One proton and three neutrons in the 0d5/2 shell with J = 0 and J = 5 pairing: bounds on the lowest I = 3, T = 1 level

One proton and three neutrons occupy one j = 5/2 orbit, a finite basis of 12 states, as in the simplest model of ²⁰F on a ¹⁶O core. In MeV,
H = −n₀ − n₅,
where n_J counts the pairs of angular momentum J = 0, …, 5 (isospin 1 for even J, 0 for odd). Bound E, the lowest of the three levels with total spin I = 3 and isospin T = 1.

Bounds are rounded outwards (lower ones down, upper ones up). Gaps and percentages come from the printed numbers.

⟨H⟩ depends only on the mean n_J ≥ 0, so minimizing it under any conditions that every state obeys bounds E from below. There are 4·3/2 = 6 pairs, so E ≥ 6·(−1) = −6. Written as a sum over pairs, T² fixes Y = n₀ + n₂ + n₄ at T(T + 1)/2 + 3·4·2/8 = 4. Likewise I² fixes X = 2 n₁ + 6 n₂ + 12 n₃ + 20 n₄ + 30 n₅ at I(I + 1) + 4·2·j(j + 1) = 12 + 70 = 82. These sum rules give −4.90, at n₀ = 29/10, n₄ = 11/10 and n₅ = 2.

The square of the rank-k multipole operator (k = 2, …, 5) can't be negative. Recoupled into pairs, it is G_k = 4 + 2 Σ R_k(J) n_J ≥ 0, with R_k(J) = −6(−1)^J{5/2 5/2 J; 5/2 5/2 k} (a 6j symbol). The isovector one (k ≥ 1) is G′_k = 12 + 2 (Σ_(J even) − 3 Σ_(J odd)) R_k(J) n_J ≥ 0. The SO(5) quasi-spin Casimir gives n₀ = [(4 − v)(14 − v)/4 + t(t + 1) − 2]/6 at seniority v and reduced isospin t. State counting allows (v, t) = (2, 0) and (4, 1), with n₀ = 2/3 and 0, so n₀ ≤ 2/3.

Of these 10 inequalities the minimum violates four. Each step imposes the violated one that raises the bound most.
1. Imposing n₀ ≤ 2/3 gives E ≥ −2.67, at n₀ = 2/3, n₂ = 67/21, n₄ = 1/7 and n₅ = 2. In its place, G₅ (which was −1.8) would give −3.84, G₃ (which was −2.3) would give −4.26 and G′₁ (which was −2.1) would give −4.52.
2. G′₁ = 12 − (70 n₀ − 186 n₁ + 46 n₂ − 66 n₃ − 10 n₄ + 150 n₅)/35 is −72/35 there. Imposing G′₁ ≥ 0 gives E ≥ −2.51, at n₀ = 2/3, n₁ = 9/56, n₂ = 241/84, n₄ = 13/28 and n₅ = 103/56.
Now all 10 hold. The linear program's multipliers give a certificate, in which no term after the first is negative in this sector. Using Σ n_J = 6,
H = −421/168 + (5/14) n₃ + (2/3 − n₀) + (5/64) G′₁ + (31/56) (Y − 4) − (1/112) (X − 82) ≥ −421/168.
Leaving out one group at a time, the linear program falls to −3.59 without seniority and to −2.67 without the G′_k, and can spare the even-rank G_k or the odd-rank G_k.

Trial states in this sector bound E from above. One of greatest G₂, with n_J ≈ 0.48, 0.41, 1.94, 0.54, 1.58, 1.05, gives E ≤ −1.52. The best I = 3, T = 1 vector in 10 determinants (20 ms), with n_J ≈ 0.59, 0.41, 1.68, 0.63, 1.73, 0.97, gives E ≤ −1.56. The best vector's excess of 0.95 MeV over −2.51 comes from the certificate's terms (multiplier times value in the unrounded state), led by (5/64)·8.28 for G′₁ (68%), (5/14)·0.626 for n₃ (24%) and 1·0.0747 for (2/3 − n₀) (8%).

For O of the form a†a†a† (T1) or a†a†a (T2), the three-body terms of O†O + OO† ≥ 0 cancel, which leaves 25 matrix conditions on the n_J, of size ≤ 6. Step 2 violates four, above all T2 at rank 5/2 and isospin 1/2. That one implies −8 n₀ + 37 n₁ − 2 n₂ + 12 n₃ + 7 n₄ − 3 n₅ ≥ 0, where step 2 has −7.4, and this cut alone gives −2.38. With all 25, a minimum (uncertified) has n_J ≈ 0.67, 0.40, 2.40, 0.00, 0.94, 1.60.
conditions | E ≥ | gap | time
sum rules | −4.90 | 334% | <1 ms
linear program | −2.51 | 95% | <1 ms
+ T1 | −2.51 | 95% | 20 ms
+ T2 | −2.28 | 72% | 50 ms
Gaps to the upper bound are shares of the 1 MeV spread of the pair energies. So −2.28 ≤ E ≤ −1.56 MeV, with the lower bound from the T2 row, whose own certificate isn't printed.

For 4 nucleons and I = 3, each isospin has its own value of Y, and so its own two lower bounds and upper bound:
T | levels | linear program | + T1, T2 | E ≤
0 | 1 | −2.08 | −1.94 | −0.78
1 | 3 | −2.51 | −2.28 | −1.56
The best trial state has T = 1, but these figures don't exclude T = 0 as the lowest.